Stability against breakup of charges (−1, +3, −1, −1, −1) of masses (5, 2, 1, 1, 1) in a plane

Five point charges move in a continuous plane, with H = Σ pᵢ²/2mᵢ + Σᵢ<ⱼ qᵢqⱼ/rᵢⱼ and ħ = 1. Particles 1 to 5 have charges −1, +3, −1, −1, −1 and masses 5, 2, 1, 1, 1. E is the bottom of the spectrum, at zero total momentum. No exclusion principle is imposed, as if identical particles were bosons or all had different internal states. Labels such as 12 name groups of particles. Is there a bound state, and by how much?

All bounds are rounded outwards (lower ones down, upper ones up), with T and the required −V rounded up. Percentages come from the printed numbers and, except the first trial function's, are rounded down.

By the HVZ theorem the continuum starts at the lowest breakup into two fragments. A trial energy proves binding only against lower bounds on those. A fragment with no attraction counts as 0, and a pair with attraction −g/r and ν = 1/mᵢ + 1/mⱼ has −2g²/ν. Triples are bounded below by a verified local energy (Barta) or by their pairs, and quadruples by a splitting into triples. Upper bounds come from Gaussians or from their own breakups. Rounded outwards:
12: g = 3, ν = 0.7, energy [−25.715, −25.714]
23, 24, 25: g = 3, ν = 1.5, energy −12
123, 124, 125: [−32.910, −32.758], at least 27% below its pair 12
234, 235, 245: [−19.884, −19.822], at least 65% below its pair 23
1234, 1235, 1245: [−37.015, −36.247]
2345: [−24.682, −24.084]

The breakups, up to symmetry, are:
fragments | their charges | energy
1234 + 5 | 0, −1 | [−37.015, −36.247]
123 + 45 | +1, −2 | [−32.910, −32.758]
345 + 12 | −3, +2 | [−25.715, −25.714]
2345 + 1 | 0, −1 | [−24.682, −24.084]
234 + 15 | +1, −2 | [−19.884, −19.822]
134 + 25 | −3, +2 | −12
1345 + 2 | −4, +3 | 0
The lowest is 1234 + 5.

A first trial function is exp(−Σ aᵢⱼrᵢⱼ²), with a₁₂ = 28, a₂₃ = a₂₄ = a₂₅ = 1.3 and the rest zero. Its kinetic energy is Σaν ≈ (28 × 0.7 + 3 × 1.3 × 1.5) ≈ 25.5. Each ⟨1/r⟩ is √(2π/Ω), where Ω is the pair's resistance in a network of conductances aᵢⱼ: Ω₁₂ = 0.03571, Ω₁₃ = Ω₁₄ = Ω₁₅ = 0.8049, Ω₂₃ = Ω₂₄ = Ω₂₅ = 0.7692, Ω₃₄ = Ω₃₅ = Ω₄₅ = 1.538. The potential energy is −3 × 13.26 + 3 × 2.794 − 9 × 2.858 + 3 × 2.021 ≈ −51.1. The total, about −25.6, is 31% short of −37.015.

Sums of such Gaussians, symmetrized and with every aᵢⱼ locally optimized as a random search adds terms, under a growing cap on their widths, give in ball arithmetic the upper bounds U. Margins are relative, and rounded down.
Gaussians | U | margin below −37.015 | below −36.247 (no proof) | seconds
1 | −28.9 | −22.0% | −20.3% | 0.03
4 | −35.9 | −3.02% | −0.958% | 0.2
12 | −36.9 | −0.311% | 1.80% | 0.8
35 | −37.167 | 0.410% | 2.53% | 2.7
100 | −37.202 | 0.505% | 2.63% | 9.5
300 | −37.206 | 0.516% | 2.64% | 50

U first passes −37.015 with 35 Gaussians. The system is bound, by at least 0.191. A separate splitting of H into triples gives E ≥ −39.52, so the binding energy is at most 3.28.

In the last trial state (⟨1/r⟩ is rounded so as to raise the energy, and ⟨r⟩ is uncertified):
pairs | qᵢqⱼ | ⟨1/r⟩ | ⟨r⟩ | ⟨r⟩ of the pair alone
12 | −3 | 16.701 | 0.121 | 0.117
13, 14, 15 | +1 | 4.1760 | 0.490 | –
23, 24, 25 | −3 | 4.8847 | 0.483 | 0.250
34, 35, 45 | +1 | 2.3757 | 0.740 | –
Its potential energy is thus V ≤ −74.410, and its kinetic energy is found to be T ≤ 36.465/m₁ + 40.039/m₂ + 3.2982/m₃ + 3.2982/m₄ + 3.2982/m₅. For other masses the same state, best dilated, gives E ≤ −V²/(4T). That proves binding if it's below each breakup whose fragments don't have opposite charges, since a 1/r tail binds any that do. For a fragment of three or more, lighter particles keep the lower bound, and ones f times as heavy at worst multiply it by f. For example:
change | T | E ≤ | those breakups ≥ | verdict
m₁ × 0.97 | 37.433 | −36.97 | −37.02 (1234 + 5) | undecided
m₁ × 1.03 | 36.995 | −37.41 | −38.13 (1234 + 5) | undecided
m₂ × 0.97 | 37.827 | −36.59 | −37.02 (1234 + 5) | undecided
m₂ × 1.03 | 36.625 | −37.79 | −38.13 (1234 + 5) | undecided
m₃ × 0.97 | 37.310 | −37.10 | −37.02 (1234 + 5) | bound
m₃ × 1.03 | 37.112 | −37.29 | −38.13 (1234 + 5) | undecided
m₃, m₄ and m₅ × 0.97 | 37.514 | −36.89 | −37.02 (1234 + 5) | undecided
m₃, m₄ and m₅ × 1.03 | 36.919 | −37.49 | −38.13 (1234 + 5) | undecided
At the original masses it's enough that −V ≥ 74.223 > √(4 × 37.208 × 37.015). The repulsions add up to at most 19.66 and can only raise thresholds, so they could all be 0.95% stronger.